Heat-bath dynamics of the Lifson–Roig helix–coil model

Each residue of an infinite chain is coil (c) or helical (h). A configuration's weight has a factor 3 for each h between two h's and 1/5 for each h that is next to a c. At rate 1 each site is redrawn given all the others. Bound the generator's gap Δ in equilibrium.

All bounds are rounded outwards (lower ones down, upper ones up). The percentage width comes from the printed bounds, as does the percentage after “at least”, which is rounded down.

Minus the generator is H = Σhᵢ, with projectors hᵢ = 1 − (conditional average over site i). In each context, with a dot for that site, the odds of c:h are
5:1 in cc·cc cc·ch cc·hc ch·cc ch·ch hc·cc hc·ch hc·hc
1:3 in cc·hh ch·hc hc·hh hh·cc hh·ch
1:45 in ch·hh hh·hc
1:675 in hh·hh

Path coupling gives Δ ≥ κ if a one-site difference between two copies always heals faster, by κ, than it spreads. It spreads to a neighbour at the difference of that neighbour's two flip rates. The worst contexts, one for each net rate:
context | healing rate | spreading rates at offsets −2,−1,1,2 | net
cchh·hchh | 1 | 7/12, 56/69, 7/12, 315/15548 | −675/676
cchh·hchc | 1 | 7/12, 56/69, 7/12, 21/92 | −111/92
ccch·hccc | 1 | 7/12, 7/12, 7/12, 7/12 | −4/3
ccch·hhcc | 1 | 7/12, 7/12, 56/69, 7/12 | −431/276
cchh·hhcc | 1 | 7/12, 56/69, 56/69, 7/12 | −247/138
So it fails.

H² is H plus anticommutators, and only nearby ones can be negative. They obey {hᵢ,hⱼ} ≥ −c(hᵢ + hⱼ), with c the largest canonical correlation below 1 between the two sites, given the rest. The leading cases at each distance, one for each nonzero value:
context | joint weights | c²
cc··hc | [[5,1], [1,3]] | 14²/(6·4·6·4) = 49/144
cc··hh | [[5,15], [1,45]] | 210²/(20·46·6·60) = 49/368
ch··hc | [[5,1], [1,45]] | 224²/(6·46·6·46) = 3136/4761
ch··hh | [[5,15], [1,675]] | 3360²/(20·676·6·690) = 784/3887
hh··hh | [[1,3], [3,2025]] | 2016²/(4·2028·4·2028) = 1764/28561
cc·h·cc | [[5,1], [1,3]] | 14²/(6·4·6·4) = 49/144
cc·h·hc | [[5,15], [1,45]] | 210²/(20·46·6·60) = 49/368
cc·h·hh | [[5,225], [1,675]] | 3150²/(230·676·6·900) = 0.0118
ch·h·hc | [[1,3], [3,135]] | 126²/(4·138·4·138) = 0.0521
ch·h·hh | [[1,45], [3,2025]] | 1890²/(46·2028·4·2070) = 0.00462
hh·h·hh | [[1,45], [45,30375]] | 28350²/(46·30420·46·30420) = 0.000410
So c ≤ 56/69 and 7/12 at distances 1 and 2: H² ≥ (1 − 2Σc)H has coefficient −1.79 and fails.

The transfer matrix on cc, ch, hc, hh is [[5,5,0,0], [0,0,1,1], [5,5,0,0], [0,0,1,15]]/5. From x(25x³ − 100x² + 70x + 14) = 0 its top eigenvalue is 3.007, with left vector (1, 1, 2.007, 29.17) and right (1, 2.007, 1, 29.17). Unrounded, these give P(ccc) = 0.000389, P(cch) = 0.000780, P(chc) = 0.0000777, P(chh) = 0.00227, P(hcc) = 0.000780, P(hch) = 0.00156, P(hhc) = 0.00227, P(hhh) = 0.992, which add up to 1 before rounding.

Upper bounds. A test function Σₓe^(ikx)uₓ gives Δ ≤ f/S, its Dirichlet form over its variance, per site. Below, [w] is 1 where the string w occurs and 0 elsewhere. For u = [c] at k = 0, f sums probability × rate × |change|² over one direction of each move that contributes: c(h→c)c 0.0000777 × 5/6 × 1; c(h→c)hc 5.17×10⁻⁶ × 5/6 × 1; c(h→c)hh 0.00226 × 1/4 × 1; ch(h→c)c 5.17×10⁻⁶ × 5/6 × 1; ch(h→c)hc 5.16×10⁻⁶ × 1/4 × 1; ch(h→c)hh 0.00226 × 1/46 × 1; hh(h→c)c 0.00226 × 1/4 × 1; hh(h→c)hc 0.00226 × 1/46 × 1; hh(h→c)hh 0.987 × 1/676 × 1. S is the Fourier sum of the covariances at all distances, and both come from unrounded values. The best few distinct bounds from each length of string, with k the best multiple of π/2 or π/3 for each u:
u | mean | covariance at distance 0, 1, … | k | S | f | Δ ≤
[c] | 0.00351 | 0.00350, 0.00116, 0.000454 | 0 | 0.00728 | 0.00276 | 0.380
[cc] | 0.00117 | 0.00117, 0.000387, 0.000128 | 0 | 0.002360 | 0.001398 | 0.593
[hh] | 0.994 | 0.00582, 0.00356, 0.00129 | 0 | 0.01715 | 0.007379 | 0.431
[chh] | 0.00227 | 0.00226, −5.14×10⁻⁶, −5.14×10⁻⁶ | 0 | 0.002235 | 0.001470 | 0.658
[hhh] | 0.992 | 0.00806, 0.00580, 0.00354 | 0 | 0.03093 | 0.01467 | 0.475
[hhhh] | 0.990 | 0.0103, 0.00802, 0.00577, 0.00352 | 0 | 0.04908 | 0.02484 | 0.507
Optimizing u on 3, 4, 5, 7, 9 sites (4, 8, 16, 64, 256 parameters, 0.3 s) gives Δ ≤ 0.367, 0.355, 0.348, 0.342, 0.340 at k = 0.

Lower bounds. Let εₘ be the least nonzero level of m consecutive terms with the worst fixed boundary. Terms more than 2 apart commute, so their products are ≥ 0, and ‖h‖ ≤ 1. Squaring the block and adding its translates, as Knabe did, then gives Δ ≥ (mεₘ − 2²)/(m − 2), which no length below makes positive. A semidefinite program also finds a γ for which H² − γH splits into positive m-term pieces and positive distant products, so Δ ≥ γ.
m | largest matrix | εₘ ≥ | that boundary | unknowns in the program | γ | seconds
3 | 8 | 0.1905 | ch…hc | 96 | fails (≈ −0.065) | 0.03
4 | 16 | 0.1500 | cc…hc | 448 | 0.00351 | 0.1
5 | 32 | 0.1247 | cc…cc | 1920 | 0.0849 | 2
6 | 64 | 0.0980 | cc…cc | 7936 | 0.138 | 90
7 | 128 | 0.0932 | cc…cc | – | not run | 0.1
8 | 256 | 0.0979 | cc…cc | – | not run | 0.6

So 0.138 ≤ Δ ≤ 0.340, a width of 59% of the upper bound. The level ε₈ ≤ 0.0980, with 3, 9, 16, 22, 22, 16, 9, 3% of its energy on successive terms (averaged over its degenerate states), lies at least 28% below Δ: the ends put it inside the bulk gap.